Casimir inequalities for a spin-½ Heisenberg strip with six sites and one square per cell

Each cell n ∈ ℤ has spins aₙ, bₙ, cₙ, dₙ, fₙ and gₙ of length ½ (ħ = 1), and

H = Σₙ [4 (aₙ·bₙ + cₙ·dₙ + aₙ·cₙ + fₙ·gₙ) + bₙ·dₙ + cₙ·fₙ + gₙ·aₙ₊₁].

Bound the ground-state energy per cell, e, in exact rationals by adding angular momenta.

Bounds and percentage ranges are rounded outwards (lower ends down, upper ends up). The gap and percentages come from the printed bounds.

Averaged over n, let x = ⟨aₙ·bₙ + cₙ·dₙ⟩/2, y = ⟨aₙ·cₙ⟩, z = ⟨bₙ·dₙ⟩, u = ⟨cₙ·fₙ + gₙ·aₙ₊₁⟩/2 and v = ⟨fₙ·gₙ⟩, so that e = 8x + 4y + z + 2u + 4v. A block here is two groups of spins, with one coupling inside each and one between them. The pairs in a group of total length A add up to [A(A + 1) − Σs(s + 1)]/2, and groups of lengths A ≥ B have a scalar product in [−B(A + 1), AB]. A block's lowest level, averaged over its images under the lattice's symmetries, is a linear inequality on the means, and a linear program combines these.

Single bonds give x ≥ −3/4, y ≥ −3/4, z ≥ −3/4, u ≥ −3/4 and v ≥ −3/4, so e ≥ −6 − 3 − 3/4 − 3/2 − 3 = −57/4 = −14.25.

Blocks of three spins:
- a₁·(b₁ + c₁) ≥ −½×(1 + 1), so x + y ≥ −1 (the last optimum had −3/2).
- d₁·(b₁ + c₁) ≥ −½×(1 + 1), so x + z ≥ −1 (was −3/2).
- c₁·(d₁ + f₁) ≥ −½×(1 + 1), so x + u ≥ −1 (was −3/2).
Then e = x + 4(x + y) + (x + z) + 2(x + u) + 4v ≥ −3/4 − 4 − 1 − 2 − 3 = −43/4 = −10.75. An optimal point is x = −3/4, y = −1/4, z = −1/4, u = −1/4, v = −3/4. Such blocks of four, five or six gain nothing in x, y, z, u and v alone.

All two-group blocks of up to six among seven consecutive spins (ordered a₁, b₁, c₁, d₁, f₁, g₁, a₂, …), with 22 unknowns, stay at −43/4.

From above, take products of blocks in which two groups at full length are coupled to their least total spin. The projection theorem gives the moments, and a bond between blocks has their product. Periods of 1 and 2 cells were searched.
- Single spins, repeated every cell: point a₁, d₁, f₁ up and b₁, c₁, g₁ down. Then x = −1/4, y = −1/4, z = −1/4, u = −1/4 and v = −1/4, so e ≤ −19/4 = −4.75.
- Pairs, repeated every cell: couple a₁ with b₁ to a singlet, so that ⟨a₁·b₁⟩ = −3/4; likewise c₁ with d₁; likewise f₁ with g₁. Then x = −3/4, y = 0, z = 0, u = 0 and v = −3/4, so e ≤ −9.
- Up to five spins, repeated every cell: couple a₁ + d₁ (spin 1) with b₁ + c₁ (spin 1) to a singlet, so that, for example, ⟨a₁·b₁⟩ = −1/2; couple f₁ with g₁ to a singlet, so that ⟨f₁·g₁⟩ = −3/4. Then x = −1/2, y = −1/2, z = −1/2, u = 0 and v = −3/4, so e ≤ −19/2 = −9.5.

Numerically, locally translation-invariant density matrices on 11 spins certify e ≥ −9.79588 (0.7 s for the best cluster tried), and a matrix-product state of bond dimension 16 certifies e ≤ −9.79580 (0.7 s). The gap between the rational bounds −43/4 and −19/2 is 1.25, about 13% of |e| ≈ 9.79580. By the numerical bounds, the rational lower bound's own error is 76 to 77% of that gap.

The matrix-product state has x = −0.6409, y = −0.3194, z = −0.3203, u = −0.0471 and v = −0.7441 (uncertified). Its excess over −43/4 is the sum of each inequality's slack times its multiplier:

inequality | slack | multiplier | product
x ≥ −3/4 | 0.1091 | 1 | 0.1091
x + y ≥ −1 | 0.0397 | 4 | 0.1588
x + z ≥ −1 | 0.0388 | 1 | 0.0388
x + u ≥ −1 | 0.3120 | 2 | 0.6240
v ≥ −3/4 | 0.0059 | 4 | 0.0236

These products, from the rounded means, add up to 0.9543.

With coupling J on the x, y and v bonds, e = 2Jx + Jy + z + 2u + Jv. Other blocks then matter too:
- g₁·(f₁ + a₂) ≥ −½×(1 + 1), so u + v ≥ −1.
- a₂·(g₁ + c₂) ≥ −½×(1 + 1), so y + u ≥ −1.
- a₂·(g₁ + b₂ + c₂) ≥ −½×(3/2 + 1), so x + y + u ≥ −5/4.

J | optimal x, y, z, u, v | e ≥
0 to 1 | −1/4, −1/4, −3/4, −3/4, −1/4 | −9/4 − J
1 to 8 | −3/4, −1/4, −1/4, −1/4, −3/4 | −3/4 − (5/2)J